A gap by homotopy, when a simple bound is too crude: two empty orbitals and three lone pairs of ZnOH⁻

ZnOH⁻. It lies in the xy plane. We keep 6 electrons in 5 localized RHF/def2-SVP orbitals, and freeze the other 34. Filled in the mean field: 1 = sp(O), 2 = pz(O), 3 = s(Zn). Empty: 4 = p(Zn), 5 = pz(Zn).
H = Σ h_pq E_pq + ½ Σ (pq|rs) (E_pq E_rs − δ_qr E_ps), where E_pq = a†_p↑ a_q↑ + a†_p↓ a_q↓. It is defined by these rounded integrals, in millihartree, with h_pq = h_qp and (pq|rs) = (qp|rs) = (rs|pq). Any others are small, and are set to zero.
h11 = −2752, h22 = −2596, h33 = −1104, h44 = −1095, h55 = −1115, h13 = 17, h14 = −197, h25 = 259, h34 = 6
(11|11) = 794, (11|22) = 658, (11|33) = 192, (11|44) = 256, (11|55) = 259, (22|22) = 719, (22|33) = 200, (22|44) = 260, (22|55) = 278, (33|33) = 279, (33|44) = 290, (33|55) = 290, (44|44) = 357, (44|55) = 314, (55|55) = 358
(12|12) = 54, (13|13) = 2, (14|14) = 18, (15|15) = 5, (23|23) = 2, (24|24) = 2, (25|25) = 29, (34|34) = 59, (35|35) = 58, (45|45) = 22
(11|13) = −1, (11|14) = 88, (11|25) = −95, (11|34) = −3, (22|13) = −5, (22|14) = 64, (22|25) = −101, (33|13) = −3, (33|14) = −10, (33|25) = 14, (33|34) = 1, (44|13) = −7, (44|14) = −10, (44|25) = 8, (44|34) = 1, (55|13) = −7, (55|14) = −4, (55|25) = 12, (55|34) = 1
(12|15) = −13, (12|23) = 2, (12|24) = 6, (12|35) = 2, (12|45) = −4, (13|14) = 2, (13|25) = −1, (13|34) = −7, (14|25) = −18, (14|34) = −4, (15|23) = −1, (15|24) = −2, (15|35) = −5, (15|45) = −2, (23|35) = 10, (24|45) = 3

The aim is a proved window on the lowest singlet level of one symmetry, starting from an operator below H whose levels can be written down. The exact low levels and their states were computed first, by diagonalization. No proof relies on them, but they were used to pose the problem, and help to choose the symmetry, where to start, which bounds to try or keep and when to stop. A ket such as |22ud0⟩ is the normalized, spin-adapted configuration with those occupations n1, n2, …, where u and d are single electrons that raise and lower the running spin by ½ (Condon–Shortley phases, creators in orbital order). Numbers are shown rounded, so 0.00 need not be exactly zero, and bounds are rounded outwards. Any number whose inputs aren't all shown comes from unrounded values, and a list of the lowest or largest may stop within a tie.

Setting up
Every term of H conserves the parity of n2 + n5. E₁ ≤ E₂ ≤ … are the levels of H on the 28 singlet configurations of 6 electrons with n2 + n5 even.
Measure energies from ⟨22200|H|22200⟩ = 2h11 + 2h22 + 2h33 + (11|11) + (22|22) + (33|33) + 4(11|22) + 4(11|33) + 4(22|33) − 2(12|12) − 2(13|13) − 2(23|23) = −2·2752 − 2·2596 − 2·1104 + 794 + 719 + 279 + 4·658 + 4·192 + 4·200 − 2·54 − 2·2 − 2·2 = −7028. The mean field of |22200⟩, F_pq = h_pq + Σ_r n_r [(pq|rr) − ½(pr|rq)], has F11 = −314, F22 = −217, F33 = −45, F44 = 438 and F55 = 447, with the rest at most 1 in size.
The lowest diagonal energies:
  |22200⟩ at 0
  ⟨22ud0|H|22ud0⟩ = F44 − F33 − (33|44) + 2(34|34) = 438 + 45 − 290 + 2·59 = 311 (s(Zn) → p(Zn))
  ⟨2u20d|H|2u20d⟩ = F55 − F22 − (22|55) + 2(25|25) = 447 + 217 − 278 + 2·29 = 444 (pz(O) → pz(Zn))
  |u22d0⟩ at 532, |22020⟩ at 560

A trial state for E₁
Let ψ be the normalized lowest state in a trial space of selected configurations, with the mean μ (an upper bound), the residual r = (H − μ)ψ and the variance σ² = |r|². Select |22200⟩. Then μ = 0.0 and σ² = 9290. Adding a configuration f, with residual r and Δ = H_ff − μ, should lower μ by the second-order gain √(Δ²/4 + r²) − Δ/2 ≈ r²/Δ. Each addition cancels its share of σ², but brings new residuals.
Candidates to add:
  |22020⟩ (s(Zn)² → p(Zn)²): r = 59, Δ = 560, gain 6.1, share 37%
  |22002⟩ (s(Zn)² → pz(Zn)²): r = 58, Δ = 577, gain 5.8, share 36%
  |20202⟩ (pz(O)² → pz(Zn)²): r = 29, Δ = 1351, gain 0.62, share 9%
  |uu2dd⟩ (sp(O) pz(O) → p(Zn) pz(Zn)): r = 27.7, Δ = 1340, gain 0.57, share 8%
Add |22020⟩ and |22002⟩, the best two of these for μ. Then μ = −11.38 and σ² = 2420. If the first level is E and the second is at least β > μ, then ⟨(H − E)(H − β)⟩ ≥ 0 gives Temple's bound E ≥ μ − σ²/(β − μ), whose last term is the loss.

Dropping every square
For any occupations ν, put ρ_pp = n_p − ν_p and, for p < q, ρ_pq = E_pq + E_qp. With a and b running over these pairs, H = c + Σ u_a ρ_a + W, where W = ½ Σ (a|b) ρ_a ρ_b and u_pq = h_pq + Σ_r [ν_r (pq|rr) − ½(pr|rq)]. Any part of W with a positive definite matrix is a sum of squares and can be dropped, as in Onsager's argument.
Take ν from |22200⟩, so that u_pq = F_pq + ½ Σ_r (ν_r − 1)(pr|rq):
  u11 = −314 + ½(794 + 54 + 2 − 18 − 5) = 99.5
  u22 = −217 + ½(54 + 719 + 2 − 2 − 29) = 155
  u33 = −45 + ½(2 + 2 + 279 − 59 − 58) = 38
  u44 = 438 + ½(18 + 2 + 59 − 357 − 22) = 288
  u55 = 447 + ½(5 + 29 + 58 − 22 − 358) = 303
  u14 = 0 + ½(88 + 6 − 7 + 10 + 2) = 49.5
  u25 = −1 + ½(−13 − 101 + 10 − 3 − 12) = −60.5
  u13 = 4.5
There W has the mean ½ Σ (pq|pq)⟨ρ_pq²⟩ = 18 + 5 + 2 + 29 + 59 + 58 = 171, so c = −171. The matrix (a|b) is positive definite, by an exact check, so W ≥ 0. That leaves the one-electron operator −756 + Σ u_pq E_pq. Rotating the orbitals within each symmetry to diagonalize u turns its diagonal into 87.7, 133.4, 37.6, 300.2 and 324.6. The lowest fillings in this sector:
  22200, one singlet: −756 + 2·87.7 + 2·133.4 + 2·37.6 = −238.6
  21201, one singlet: −238.6 − 133.4 + 324.6 = −47.4
  12210, one singlet: −238.6 − 87.7 + 300.2 = −26.1
  22110, one singlet: −238.6 − 37.6 + 300.2 = 24.0
  20220, one singlet: −238.6 − 2·133.4 + 2·300.2 = 95.0
  20202, one singlet: −238.6 − 2·133.42 + 2·324.58 = 143.7
  11211, two singlets: −238.6 − 87.7 − 133.4 + 300.2 + 324.6 = 165.1
So E₁ ≥ −239, E₂ ≥ −48, E₅ ≥ 95 and E₆ ≥ 143. With β = −48, which isn't above μ, there's no bound yet.

Putting the squares back gradually
Call that one-electron operator B. As V = H − B ≥ 0, every level of H(s) = B + sV rises with s. So start from a level of B that is high enough, and raise s, so that the level below rises towards it. A lower bound on that level there holds for all larger s, which leaves one level fewer to follow (Goerisch's and Plum's homotopy).
The eigenvalues θ₁ ≤ θ₂ ≤ … of H in a trial space of selected configurations (Ritz values) bound the levels from above. Their unit vectors φ_k, with the largest coefficient positive, have residuals r_k = (H − θ_k)φ_k outside that space. Lehmann's bound is Temple's for m states at once. If level m + 1 is at least β > θ_m, then levels 1 to m are at least the eigenvalues, in order, of the matrix L_kl = θ_k δ_kl − r_k·r_l/√((β − θ_k)(β − θ_l)). For every s, select the 24 configurations with at most three electrons moved from |22200⟩. Each bound is L's top eigenvalue. At each stage, scan all the remaining s up to 1, in steps of 0.02, and take the one with the highest bound plus 15s, which favours long steps. The rows show that s, up to two others near it and the one nearest the estimate. The homotopy was run from each of B's levels 3 to 8, in each of two trial spaces. The run below was picked, among those of at most four stages that raise s at least twice, for a wide gap at a low cost.
At s = 0, θ₅ = 95 belongs to 1.00|20220⟩, in which ⟨V⟩ = 1255. So it should reach β = 143 near s = 48/1255 = 0.04. From the scan:
  s = 0: θ₅ = 95.0, L55 = 95.0 − 0/48 = 95.0, level 5 ≥ 94
  s = 0.02: θ₅ = 120.1, L55 = 120.1 − 1.51/22.9 = 120.0, level 5 ≥ 120
  s = 0.04: θ₅ = 145.1, too far
Take s = 0.02, so E₅ ≥ 120.
At s = 0.02, θ₄ = 33 belongs to 0.87|22ud0⟩ + 0.36|2uudd⟩ + …, in which ⟨V⟩ = 432. So it should reach β = 120 near s = 0.02 + 87/432 = 0.22. From the scan:
  s = 0.16: θ₄ = 103.5, L44 = 103.5 − 5.01/16.5 = 103.2, level 4 ≥ 103
  s = 0.18: θ₄ = 115.8, L44 = 115.81 − 5.14/4.19 = 114.6, level 4 ≥ 114
  s = 0.22: θ₄ = 139.3, too far
Take s = 0.18, so E₄ ≥ 114.
At s = 0.18, θ₃ = 91 belongs to 0.93|22ud0⟩ + 0.25|2uudd⟩ + …, in which ⟨V⟩ = 336. So it should reach β = 114 near s = 0.18 + 23/336 = 0.25. From the scan:
  s = 0.18: θ₃ = 91.3, L33 = 91.3 − 2.20/22.7 = 91.2, level 3 ≥ 91
  s = 0.24: θ₃ = 110.7, L33 = 110.745 − 6.32/3.255 = 108.8, level 3 ≥ 108
  s = 0.26: θ₃ = 116.9, too far
Take s = 0.24, so E₃ ≥ 108.
At s = 0.24, θ₂ = 95 belongs to 0.92|2u20d⟩ + 0.34|u22d0⟩ + …, in which ⟨V⟩ = 468. So it should reach β = 108 near s = 0.24 + 13/468 = 0.27. From the scan:
  s = 0.24: θ₂ = 94.6, L22 = 94.6 − 4.22/13.4 = 94.3, level 2 ≥ 94
  s = 0.26: θ₂ = 103.8, L22 = 103.83 − 3.28/4.17 = 103.0, level 2 ≥ 103
Take s = 0.26, so E₂ ≥ 103.

Closing the window on E₁
With β = 103, E₁ ≥ −11.38 − 2420/114.4 = −32.6. From here, aim for a window of at most 0.5 on E₁.

Improving the trial state for E₁
The largest |r| are 29 on |20202⟩, 27 on |uu2dd⟩ and 20 on |ud2ud⟩. Totals above each cut:
  above 20: two configurations, gain 1.2, share 65%
  above 10: four configurations, gain 1.6, share 94%
  above 5: six configurations, gain 1.7, share 98%
  above 3: eight configurations, gain 1.8, share 99.4%
This step's goal is to bring the window on E₁ below 0.46. Of the cuts on |r| that were tried (20, 10, 5 and 3), take the highest that meets the goal. Add all above 3, and then any whose new residuals are above it, which takes the trial space from three to 15 configurations. Then μ = −13.222 and σ² = 23.0. So E₁ ≥ −13.222 − 23.0/116 = −13.421.

Result
So E₁ lies in [−13.421, −13.222], a window of 0.199. Diagonalization gives E₁ = −13.2431 and E₂ = 309 (computed).

A second case: 4 electrons in 5 orbitals of ZnOH⁻ with its O–H bond stretched to 1.60 Å

ZnOH⁻, with its O–H bond stretched from 0.96 to 1.60 Å. Bond lengths in Å: Zn–O 1.81. We keep 4 electrons in 5 localized RHF/def2-SVP orbitals, and freeze the other 36. Filled in the mean field: 1 = s(O), 2 = σ(O–H). Empty: 3 = p(Zn), 4 = σ*(O–H), 5 = σ*(Zn–O).
Now H has these integrals:
h11 = −2584, h22 = −1667, h33 = −540, h44 = −1498, h55 = −639, h12 = −167, h13 = −49, h14 = −36, h15 = 229, h23 = 106, h24 = −392, h25 = −3, h34 = 41, h35 = −21, h45 = 40
(11|11) = 775, (11|22) = 481, (11|33) = 276, (11|44) = 557, (11|55) = 384, (22|22) = 511, (22|33) = 217, (22|44) = 529, (22|55) = 276, (33|33) = 356, (33|44) = 227, (33|55) = 307, (44|44) = 587, (44|55) = 298, (55|55) = 342
(12|12) = 60, (13|13) = 7, (14|14) = 82, (15|15) = 45, (23|23) = 10, (24|24) = 190, (25|25) = 9, (34|34) = 9, (35|35) = 25, (45|45) = 11
(11|12) = −11, (11|13) = 28, (11|14) = −36, (11|15) = −121, (11|23) = −36, (11|24) = 219, (11|34) = −42, (11|35) = −10, (11|45) = 27, (22|12) = 43, (22|13) = 7, (22|14) = 37, (22|15) = −57, (22|23) = −43, (22|24) = 23, (22|25) = 1, (22|34) = −5, (22|35) = 6, (22|45) = 10, (33|12) = −12, (33|13) = −2, (33|14) = −16, (33|15) = 2, (33|23) = 14, (33|24) = 41, (33|25) = −12, (33|34) = −3, (33|35) = −2, (33|45) = 5, (44|12) = 30, (44|13) = 14, (44|14) = 24, (44|15) = −80, (44|23) = −48, (44|24) = 55, (44|34) = −13, (44|35) = 3, (44|45) = 17, (55|12) = −12, (55|13) = 2, (55|14) = −19, (55|15) = −23, (55|23) = 1, (55|24) = 74, (55|25) = −10, (55|34) = −10, (55|45) = 10
(12|13) = −8, (12|14) = 68, (12|15) = −1, (12|23) = −8, (12|24) = 3, (12|25) = −5, (12|34) = 2, (12|35) = 12, (12|45) = −16, (13|14) = −11, (13|15) = −6, (13|23) = −3, (13|24) = 9, (13|25) = 4, (13|34) = −3, (13|35) = 1, (13|45) = 5, (14|15) = 6, (14|23) = −6, (14|24) = −10, (14|25) = −9, (14|34) = 5, (14|35) = 13, (14|45) = −20, (15|23) = 12, (15|24) = −47, (15|25) = −4, (15|34) = 12, (15|35) = −1, (15|45) = −7, (23|24) = −1, (23|25) = −2, (23|34) = 1, (23|35) = −3, (23|45) = −2, (24|25) = −4, (24|34) = −34, (24|35) = −9, (24|45) = 1, (25|35) = 4, (25|45) = 5, (34|35) = 3, (34|45) = −1

The aim is a proved window on the lowest singlet level, starting from an operator below H whose levels can be written down. Again the exact levels and states were used to pose the problem, and help to choose where to start, which bounds to try or keep and when to stop.

Setting up
E₁ ≤ E₂ ≤ … are the levels of H on the 50 singlet configurations of 4 electrons.
Measure energies from ⟨22000|H|22000⟩ = 2h11 + 2h22 + (11|11) + (22|22) + 4(11|22) − 2(12|12) = −2·2584 − 2·1667 + 775 + 511 + 4·481 − 2·60 = −5412. The mean field of |22000⟩ has F11 = −907, F22 = −254, F33 = 429, F44 = 402, F55 = 627, F12 = −135, F34 = −41, F35 = −21 and F45 = 112, with the rest at most 1 in size.
The lowest diagonal energies:
  |22000⟩ at 0
  ⟨2ud00|H|2ud00⟩ = F33 − F22 − (22|33) + 2(23|23) = 429 + 254 − 217 + 2·10 = 486 (σ → p(Zn))
  ⟨2u0d0|H|2u0d0⟩ = F44 − F22 − (22|44) + 2(24|24) = 402 + 254 − 529 + 2·190 = 507 (σ → σ*(O–H))
  |2u00d⟩ at 623

A trial state for E₁
Select |22000⟩. Then μ = 0.0 and σ² = 54400.
Candidates to add:
  |20020⟩ (σ² → σ*(O–H)²): r = 190, Δ = 674, gain 50, share 66%
  |uu0dd⟩: r = −65.8, Δ = 1641, gain 2.6, share 8%
  |02020⟩ (s(O)² → σ*(O–H)²): r = 82, Δ = 1916, gain 3.5, share 12%
Add |20020⟩, the best one of these for μ. Then μ = −49.87 and σ² = 17200. Instead, |uu0dd⟩ gives μ = −2.6, σ² = 48000; |02020⟩ gives μ = −3.5, σ² = 46900.

Dropping every square
Take ν from |22000⟩, so that u_pq = F_pq + ½ Σ_r (ν_r − 1)(pr|rq):
  u11 = −907 + ½(775 + 60 − 7 − 82 − 45) = −556.5
  u22 = −254 + ½(60 + 511 − 10 − 190 − 9) = −73
  u33 = 429 + ½(7 + 10 − 356 − 9 − 25) = 242.5
  u44 = 402 + ½(82 + 190 − 9 − 587 − 11) = 234.5
  u55 = 627 + ½(45 + 9 − 25 − 11 − 342) = 465
  u12 = −135 + ½(−11 + 43 + 3 + 10 + 4) = −110.5
  u14 = −1 + ½(−36 + 3 + 3 − 24 + 7) = −24.5
  u15 = −1 + ½(−121 − 5 − 1 + 20 + 23) = −43
  u13 = 10, u23 = −18.5, u24 = 16, u25 = 5, u34 = −39, u35 = −23.5, u45 = 98
There W has the mean ½ Σ (pq|pq)⟨ρ_pq²⟩ = 7 + 82 + 45 + 10 + 190 + 9 = 343, so c = −343. The rounded matrix (a|b) is positive definite, by an exact check, once 0.5 is added to each (pq|pq) with p < q. As ρ_pq² ≤ 4, this shows that W ≥ −½·0.5·4·10 = −10. That leaves the one-electron operator 906 + Σ u_pq E_pq. Rotating the orbitals to diagonalize u turns its diagonal into −582.5, −51.6, 254.1, 183.8 and 508.8. The lowest fillings in this sector:
  22000, one singlet: 906 − 2·582.5 − 2·51.6 = −362.2
  21010, one singlet: −362.2 + 51.6 + 183.8 = −126.8
  21100, one singlet: −362.2 + 51.58 + 254.05 = −56.6
  20020, one singlet: −362.2 + 2·51.58 + 2·183.78 = 108.5
  20110, one singlet: −362.2 + 2·51.58 + 254.05 + 183.8 = 178.8
  21001, one singlet: −362.21 + 51.58 + 508.77 = 198.1
  20200, one singlet: −362.21 + 2·51.58 + 2·254.05 = 249.05
  12010, one singlet: −362.2 + 582.5 + 183.8 = 404.1
So E₁ ≥ −363, E₂ ≥ −127, E₆ ≥ 198 and E₇ ≥ 249. With β = −127, which isn't above μ, there's no bound yet.

Putting the squares back gradually
For every s, select the 44 configurations with at most three electrons moved from |22000⟩. The homotopy was run from each of B's levels 3 to 8, in each of two trial spaces. The run below was picked, among those of at most four stages that raise s at least twice, for a wide gap at a low cost. A run with more stages reached β = 254 (computed).
At s = 0, θ₆ = 198 belongs to 0.90|2u00d⟩ + 0.34|2u0d0⟩ + …, in which ⟨V⟩ = 465. So it should reach β = 249 near s = 51/465 = 0.11. From the scan:
  s = 0.08: θ₆ = 236.3, L66 = 236.27 − 1.78/12.7 = 236.1, level 6 ≥ 236
  s = 0.1: θ₆ = 246.7, L66 = 246.69 − 5.10/2.31 = 244.5, level 6 ≥ 244
  s = 0.12: θ₆ = 257.6, too far
Take s = 0.1, so E₆ ≥ 244. There θ₅ = 239.1 leaves no room for another step, but the same matrix gives E₅ ≥ 237.
At s = 0.1, θ₄ = 157 belongs to 0.73|20020⟩ + 0.48|20ud0⟩ + …, in which ⟨V⟩ = 474. So it should reach β = 237 near s = 0.1 + 80/474 = 0.27. From the scan:
  s = 0.12: θ₄ = 166.6, L44 = 166.6 − 10.9/70.4 = 166.4, level 4 ≥ 166
  s = 0.22: θ₄ = 213.2, L44 = 213.18 − 65.3/23.8 = 210.4, level 4 ≥ 210
  s = 0.24: θ₄ = 222.4, L44 = 222.4 − 81.4/14.6 = 216.8, level 4 ≥ 216
  s = 0.26: θ₄ = 231.7, L44 = 231.66 − 99.2/5.34 = 213.1, level 4 ≥ 213
Take s = 0.24, so E₄ ≥ 216.
At s = 0.24, θ₃ = 64 belongs to 0.86|2ud00⟩ − 0.33|2u0d0⟩ + …, in which ⟨V⟩ = 485. So it should reach β = 216 near s = 0.24 + 152/485 = 0.55. From the scan:
  s = 0.52: θ₃ = 195.6, L33 = 195.65 − 46.3/20.35 = 193.4, level 3 ≥ 193
  s = 0.54: θ₃ = 204.8, L33 = 204.8 − 53.3/11.2 = 200.0, level 3 ≥ 200
  s = 0.56: θ₃ = 213.9, L33 = 213.91 − 61.0/2.09 = 184.7, level 3 ≥ 184
  s = 0.58: θ₃ = 223.0, too far
Take s = 0.54, so E₃ ≥ 200.
At s = 0.54, θ₂ = 160 belongs to 0.82|2u0d0⟩ + 0.40|2ud00⟩ + …, in which ⟨V⟩ = 507. So it should reach β = 200 near s = 0.54 + 40/507 = 0.62. From the scan:
  s = 0.56: θ₂ = 169.7, L22 = 169.662 − 24.7/30.3 = 168.85, level 2 ≥ 168
  s = 0.6: θ₂ = 189.8, L22 = 189.8 − 30.5/10.2 = 186.8, level 2 ≥ 186
  s = 0.62: θ₂ = 199.8, L22 = 199.82174 − 33.814/0.17826 = 10.1, level 2 ≥ 10
  s = 0.64: θ₂ = 209.8, too far
Take s = 0.6, so E₂ ≥ 186.

Closing the window on E₁
With β = 186, E₁ ≥ −49.87 − 17200/236 = −123. From here, aim for a window of at most 5 on E₁.

Improving the trial state for E₁
The largest |r| are 64 on |02020⟩, 52 on |ud020⟩ and 50 on |ud0ud⟩. Totals above each cut:
  above 50: three configurations, gain 6.0, share 55%
  above 30: six configurations, gain 9.6, share 87%
  above 10: 15 configurations, gain 11, share 98%
  above 5: 22 configurations, gain 11, share 99.7%
This step's goal is to bring the window on E₁ below 4.6. Of the cuts on |r| that were tried (50, 30, 20 and 10), take the highest that meets the goal. Add all above 10, and then any whose new residuals are above it, which takes the trial space from two to 20 configurations. Then μ = −60.16 and σ² = 523. So E₁ ≥ −60.155 − 522.7/246 = −62.28.

Result
So E₁ lies in [−62.28, −60.15], a window of 2.13. Diagonalization gives E₁ = −60.429 and E₂ = 384 (computed).